Enclosing the natural occupation numbers of methylphosphine

Methylphosphine, CH₅P, has the SMILES CP, whose order numbers its heavy atoms. The conformer taken has these (x, y, z) in Å and their images under x → −x: C1 (0, 0.29, −0.66), P2 (0, 0.22, 1.18), H on C1 (−0.88, 0.84, −1.00), H on C1 (0, −0.69, −1.14), H on P2 (−1.04, −0.75, 1.31). Ĥ is the Coulomb Hamiltonian of 8 electrons (18 more are frozen) in 8 orbitals: 8a′² 3a″² 9a′² 10a′² of Hartree–Fock (RHF) in cc-pVDZ, and the span of their 4 most occupied MP2 natural virtuals. Its rounded integrals define a finite-basis problem, not the continuum one. Energies are in mEh, with totals counted from E(RHF) = −381.509 Eh. The Fock levels are 8a′ −575 (50% on C1), 3a″ −488 (61% on H), 9a′ −481 (43% on C1), 10a′ −362 (82% on P2), 4a″ 322 (61% on P2), 11a′ 341 (59% on P2), 12a′ 550 and 13a′ 675. Percentages are uncertified weights of orbitals on atoms (all H together) and, below, of vectors in excitations i → a of the RHF determinant (only the largest are listed).

ψ is the lowest of 924 ¹A′ states (in Cs), and n₁ ≥ … ≥ n₈ are the eigenvalues of its spin-summed one-electron density matrix. Given sharp floors L under its energy and β under the next level, bound them from the energies E and occupations of trial states φ: the normalized Møller–Plesset wavefunctions through a given order. Bounds are rounded outwards. Widths are taken from the printed bounds; other table entries, intermediate steps and diagnostics use unrounded values.

As an exception, sums of occupations come from their rounded bounds. The margin (±) from Weyl's inequality is rounded up.

The second ¹A′ level (93% 10a′ → 11a′), rounded down, is β = 395. A verified Cholesky factorization of Ĥ − β plus a rank-one term proves that only ψ lies below it (this step needs the whole matrix, and is not timed below). A converged Temple bound gives L ≈ −43.9102. By Eckart, the angle between φ and ψ has sin²θ ≤ (E − L)/(β − L). Half of any orbital's occupation is a probability, sin²α, and no measurement separates two states by more than their angle, so α moves by at most θ. By min–max this holds for each n_k.

Order 2 lies 0.55397 above L, so θ ≤ arcsin √(0.55397/438.910) ≈ 0.03554. Its n₅ = 0.0189 has α = 0.0973, so ψ's lies between 2 sin²(0.0973 − θ) and 2 sin²(0.0973 + θ), in [0.007, 0.036]. Its n₄ = 1.9759 has α = 1.4609, so ψ's lies between 2 sin²(1.4609 − θ) and 2 sin²(1.4609 + θ), in [1.957, 1.989]. Weyl's inequality with the trace distance gives only n₅ = 0.0189 ± 0.0711, which does not even prove it positive. The last column divides by the uncertified true n₅ = 0.0224.
φ | dimension | ms to find φ | E − L | θ ≤ | true θ (uncertified) | n₄ of φ | of ψ | n₅ of φ | of ψ | width/n₅
RHF | 1 | <0.1 | 43.9 | 0.322 | 0.19 | 2 | [1.799, 2] | 0 | [0, 0.201] | 9.0
order 1 | 87 | 0.9 | 4.04 | 0.0961 | 0.061 | 1.9854 | [1.934, 2] | 0.0122 | [0, 0.061] | 2.7
order 2 | 625 | 2 | 0.554 | 0.0356 | 0.023 | 1.9759 | [1.957, 1.989] | 0.0189 | [0.007, 0.036] | 1.3
order 3 | 913 | 2 | 0.0815 | 0.0137 | 0.0087 | 1.9721 | [1.965, 1.979] | 0.0212 | [0.015, 0.028] | 0.58
order 4 | 924 | 3 | 0.0120 | 0.00524 | 0.0032 | 1.9707 | [1.9680, 1.9732] | 0.0220 | [0.0198, 0.0243] | 0.20
order 6 | 924 | 4 | 0.000248 | 0.000752 | 0.00042 | 1.9700 | [1.96961, 1.97035] | 0.0224 | [0.02204, 0.02268] | 0.029

With order 6's θ ≤ 0.000752:
occupation | φ's natural orbital | in φ | α | in ψ
n₁ | 100% 3a″ | 1.99264 | 1.51011 | [1.99245, 1.99283]
n₂ | 60% 8a′ | 1.98680 | 1.48946 | [1.98655, 1.98705]
n₃ | 59% 9a′ | 1.98271 | 1.47767 | [1.98242, 1.98299]
n₄ | 99% 10a′ | 1.96998 | 1.44797 | [1.96961, 1.97035]
n₅ | 99% 11a′ | 0.02236 | 0.10592 | [0.02204, 0.02268]
n₆ | 100% 4a″ | 0.02173 | 0.10443 | [0.02142, 0.02205]
n₇ | 74% 12a′ | 0.01490 | 0.08642 | [0.01464, 0.01516]
n₈ | 75% 13a′ | 0.00889 | 0.06671 | [0.00868, 0.00909]

The weak occupations, from n₅ on, add up to [0.0667, 0.0690], while 8 less the others gives [0.0667, 0.0690]. Between 0.02 and 1.98, a common rule for choosing active orbitals, lie n₄ to n₆, and provably no others. Lowering L by 0.1 would widen n₅ to [0.016, 0.030], by 1 to [0.006, 0.047] and by 10 to [0, 0.128].

Varying C1–P2 (moving its two sides rigidly), with new orbitals, order 6 gives:
C1–P2 | E − L | β − L | θ ≤ | n₄ of φ | of ψ | n₅ of φ | of ψ
1.60 Å | 0.000204 | 465 | 0.000662 | 1.9691 (10a′) | [1.96877, 1.96944] | 0.0216 (4a″) | [0.02135, 0.02191]
1.84 Å | 0.000248 | 439 | 0.000752 | 1.9700 (10a′) | [1.96961, 1.97035] | 0.0224 (11a′) | [0.02204, 0.02268]
2.20 Å | 0.000923 | 336 | 0.00166 | 1.9532 (10a′) | [1.9522, 1.9543] | 0.0458 (11a′) | [0.0447, 0.0468]

So n₅ rises at each step from 1.60 Å to 2.20 Å.